The hyperfine ground state of a manganese ion with 21 nuclei

A spin 5/2, S₁, has H = Σ A S₁·I (model values, MHz) with 1 × ⁵⁵Mn (I = 5/2, A = 60), 2 × ¹⁹F (I = 1/2, A = 15), 2 × ¹⁹F (I = 1/2, A = 12), 4 × ¹⁴N (I = 1, A = 10) and 12 × ¹H (I = 1/2, A = −24). Bound the lowest energy E₀.

Bounds are rounded outwards (lower ones down, upper ones up), term by term in the sums for δ. Errors come from the printed bounds.

E₀ is at least the sum of the minima of H's parts, and for spins a ≤ b a dot product lies between −a(b+1) and ab. Nucleus by nucleus, E₀ ≥ −60×(5/2)×(5/2 + 1) − 2×15×(1/2)×(5/2 + 1) − 2×12×(1/2)×(5/2 + 1) − 4×10×1×(5/2 + 1) − 12×24×(5/2)×(1/2) = −1119.5.

Call the groups' total spins S₂ to S₆. A star of bonds has no sign problem, so by Perron–Frobenius the ground state has each at its largest size, K = 5/2 for S₂, 2×1/2 = 1 for S₃, 2×1/2 = 1 for S₄, 4×1 = 4 for S₅ and 12×1/2 = 6 for S₆. Lieb–Mattis gives its total spin, S = |5/2 + 1 + 1 + 4 − 6 − 5/2| = 0. The collinear state gives E₀ ≤ −(5/2)×(60×5/2 + 15×1 + 12×1 + 10×4 + 24×6) = −902.5, and group by group E₀ ≥ −60×(5/2)×(5/2 + 1) − 15×1×(5/2 + 1) − 12×1×(5/2 + 1) − 10×(5/2)×(4 + 1) − 24×(5/2)×6 = −1104.5.

Slice the couplings into nested layers, each with one coupling to a sum of spins S(…):
  45 S₁·S₂ ≥ −45×(5/2)×(5/2 + 1) = −393.75
  3 S₁·S(2,3) ≥ −3×(5/2)×(7/2 + 1) = −33.75
  2 S₁·S(2,3,4) ≥ −2×(5/2)×(9/2 + 1) = −27.5
  10 S₁·S(2,3,4,5) ≥ −10×(5/2)×(17/2 + 1) = −237.5
  −24 S₁·S₆ ≥ −24×(5/2)×6 = −360
So E₀ ≥ −1052.5.

The negative couplings give at least −360, and the positive ones can be treated better. Split S₁ into 5 spins 1/2, and minimize each alone. For spin 1/2 and A > 0 the ground state has every group up and the central spin down, mixed with single flip-flops. Its energy is −ΣAK/2 − δ, where the secular equation reads δ = Σ A²K/(2ΣAK + 2δ − A). Here 2ΣAK = 434 and A²K = 60²×5/2 = 9000, 15²×1 = 225, 12²×1 = 144, 10²×4 = 400. The right side falls with δ, so upper and lower bounds alternate, starting from half the largest A:
  δ ≤ 30 gives δ ≥ 9000/434 + 225/479 + 144/482 + 400/484 ≥ 20.73 + 0.46 + 0.29 + 0.82 = 22.3
  δ ≥ 22.3 gives δ ≤ 9000/418.6 + 225/463.6 + 144/466.6 + 400/468.6 ≤ 21.51 + 0.49 + 0.31 + 0.86 = 23.17
  δ ≤ 23.17 gives δ ≥ 9000/420.34 + 225/465.34 + 144/468.34 + 400/470.34 ≥ 21.411 + 0.483 + 0.307 + 0.85 = 23.051
  δ ≥ 23.051 gives δ ≤ 9000/420.102 + 225/465.102 + 144/468.102 + 400/470.102 ≤ 21.424 + 0.484 + 0.308 + 0.851 = 23.067
So E₀ ≥ −360 − 5×(434/4 + 23.067) = −1017.835.

From above, couple spins of sizes a and b to c (a ⊗ b → c), step by step. In a coupled state Sᵢ acts as gᵢS(X) (projection theorem), with g = 1 at first. Joining X to Y adds the energy G times the product S(X)·S(Y), where G = Σ A gᵢgⱼ over the bonds between them:
  Align S(1,6) to 17/2: g = 5/17 for spin 5/2 and 12/17 for spin 6, inner bonds −24×15 = −360.
  Align S(2,3,4,5) to 17/2: g = 2/17 for spin 1, 5/17 for spin 5/2 and 8/17 for spin 4.
  S(1,6) with S(2,3,4,5), 17/2 ⊗ 17/2 → 0: product (0 − 80.75 − 80.75)/2 = −80.75, G = 60×(5/17)×(5/17) + 15×(2/17)×(5/17) + 12×(2/17)×(5/17) + 10×(5/17)×(8/17) = 2170/289, energy −20615/34.
So E₀ ≤ −360 − 20615/34 = −32855/34, with S = 0.

Diagonalizing 2688 states certifies −985.09 ≤ E₀ ≤ −985.08 MHz. Measured from the upper end, and relative to the 82.58 that it gains below the collinear state, the errors are 163% for nuclei, 145% for groups, 82% for layers, 40% for δ and 23% for the coupled state.